Finite-size gap criteria for the q-deformed AKLT chain at q = 5/2

On an infinite chain with the spin-1 states |+⟩, |0⟩, |−⟩, Ω has amplitudes ⋯A(s₁)A(s₂)⋯, where
A(+) = [[0,29], [0,0]]
A(0) = [[4,0], [0,−25]]
A(−) = [[0,0], [−10,0]]
In H = Σhᵢ, each h projects 2 adjacent sites on the kernel of their density matrix in Ω. Bound the bulk gap Δ.

All bounds are rounded outwards (lower ones down, upper ones up). The percentage width comes from the printed bounds, as does the percentage after “at least”, which is rounded down.

The entries of A(s₁)A(s₂) give the 2-site states that occur in Ω:
(1,1): −290|+−⟩ + 16|00⟩
(1,2): −725|+0⟩ + 116|0+⟩
(2,1): 250|0−⟩ − 40|−0⟩
(2,2): 625|00⟩ − 290|−+⟩
They span 4 of 9 dimensions. Products of length 2 span all 2×2 matrices and 3 sites have exactly 4 zero-energy states. So on any longer stretch those differ only by their end indices, and Ω is the infinite chain's only one. The range of h is the orthogonal complement, spanned by these vectors:
|++⟩
|−−⟩
4|+0⟩ + 25|0+⟩
16|+−⟩ + 290|00⟩ + 625|−+⟩
4|0−⟩ + 25|−0⟩

H² is H plus anticommutators, and only those of overlapping terms can be negative. Projectors obey {h₁,h₂} ≥ −c(h₁ + h₂), where c² is the largest eigenvalue x < 1 of h₁h₂. Its distinct blocks with such an x above 0:
On the 3 states connected to |++0⟩ h₁ and h₂ have ranks 2 and 2; (410881x − 10000)(x − 1) = 0; x = 10000/410881
On the 6 states connected to |++−⟩ h₁ and h₂ have ranks 3 and 3; x = 10000/410881
On the 7 states connected to |+0−⟩ h₁ and h₂ have ranks 3 and 3; x = 10000/410881
So c ≤ 100/641: H² ≥ (1 − 2c)H gives Δ ≥ 441/641.

Finite-size criteria. Let εₘ be the least nonzero level of m consecutive terms. Here ε₃ ≥ 0.7959, so for weights wⱼ the translates of (Σwⱼhⱼ)² sum to at least ε₃(Σwⱼ)²H/3, by Cauchy–Schwarz. That sum counts the products of terms n apart with weight qₙ = Σwⱼwⱼ₊ₙ. Compared with q₁H², it lacks only products of commuting terms, which are ≥ 0, and h² = h bounds its excess.
Knabe's flat weights: w = (1, 1, 1), q = (3, 2, 1), so 2H² + H ≥ (3²/3)·0.7959H, and Δ ≥ 0.693.
Gosset and Mozgunov's j(m + 1 − j): w = (3, 4, 3), q = (34, 24, 9), so 24H² + 10H ≥ (10²/3)·0.7959H, and Δ ≥ 0.688.

The transfer map E(X) = ΣA(s)XA(s)ᵀ is [[16,841], [100,625]] on X₁₁,X₂₂ and −100 on X₁₂ (likewise transposed). From (x + 100)³(x − 741) = 0 its top eigenvalue is λ = 741, with left eigenvector L = diag(4, 29) and right R = diag(29, 25). The next in modulus is −100, so the correlation length is 0.499.

One site has density matrix [[100,0,0], [0,541,0], [0,0,100]]/741. A single mode Σₓe^(ikx)(Oₓ − ⟨O⟩)Ω is orthogonal to Ω, so Δ is at most its energy f/S, where f and S are the Fourier sums over all x of ⟨O₀†HOₓ⟩ and of the connected Cₓ = ⟨O₀†Oₓ⟩. Cₓ and S come from unrounded values. Leaving out each O that repeats a bound:
O | ⟨O⟩ | C₀, C₁, C₂ | f | k | S | Δ ≤
Sᶻ | 0 | 200/741, −0.153, 0.0207 | 0.2286 − 0.2286 cos k | π | 400/641 | 0.733
|+⟩⟨+| | 100/741 | 0.117, −0.0182, 0.00246 | 0.1143 − 0.005682 cos k | π | 0.1588 | 0.756
|+⟩⟨0| | 0 | 541/741, −0.0182, 0.00246 | 0.73255 + 0.15418 cos k | π | 0.77220 | 0.749
|+⟩⟨−| | 0 | 100/741, 0, 0 | 0.264 − 0.00568 cos k | 0 | 100/741 | 1.92
|0⟩⟨+| | 0 | 100/741, −0.0182, 0.00246 | 0.150 − 0.00645 cos k | π | 0.177 | 0.884
|0⟩⟨0| | 541/741 | 0.197, 0.0803, −0.0108 | 0.229 + 0.206 cos k | 2π/3 | 0.131 | 0.962
Optimizing a plane wave of one tensor B that replaces the A's on 1, 2, 3, 4, 5 sites (8, 24, 72, 216, 648 parameters, 2 s) gives Δ ≤ 0.7326, 0.730633, 0.730632, 0.730632, 0.730632 at k = π.

The lower bounds from each length follow. A semidefinite program also finds a γ for which H² − γH splits into positive m-term pieces and positive distant products, so Δ ≥ γ.
m | largest matrix | εₘ ≥ | Knabe | Gosset–Mozgunov | unknowns in the program | γ | seconds
2 | 7 | 0.8439 | 0.6878 | 0.6878 | 5 | 0.6879 | 0.03
3 | 19 | 0.7959 | 0.693 | 0.688 | 59 | 0.7292 | 0.06
4 | 51 | 0.7737 | 0.698 | 0.682 | 525 | 0.730628 | 0.3
5 | 141 | 0.7613 | 0.701 | 0.676 | – | not run | 0.05
6 | 393 | 0.7536 | 0.704 | 0.6704 | – | not run | 0.4

So 0.730628 ≤ Δ ≤ 0.730632, a width of under 0.001% of the upper bound. The level ε₆ exceeds Δ by at least 3.1%.

Multiplying A(0) by t and rebuilding h gives these brackets, from γ on 4 terms and B on 4 sites:
t | correlation length | Δ
1/3 | 4.08 | 0.00725 to 0.00855
1/2 | 1.83 | 0.0852 to 0.0858
1 | 0.499 | 0.730 to 0.731
2 | 0.542 | 0.691 to 0.692
3 | 0.545 | 0.688 to 0.689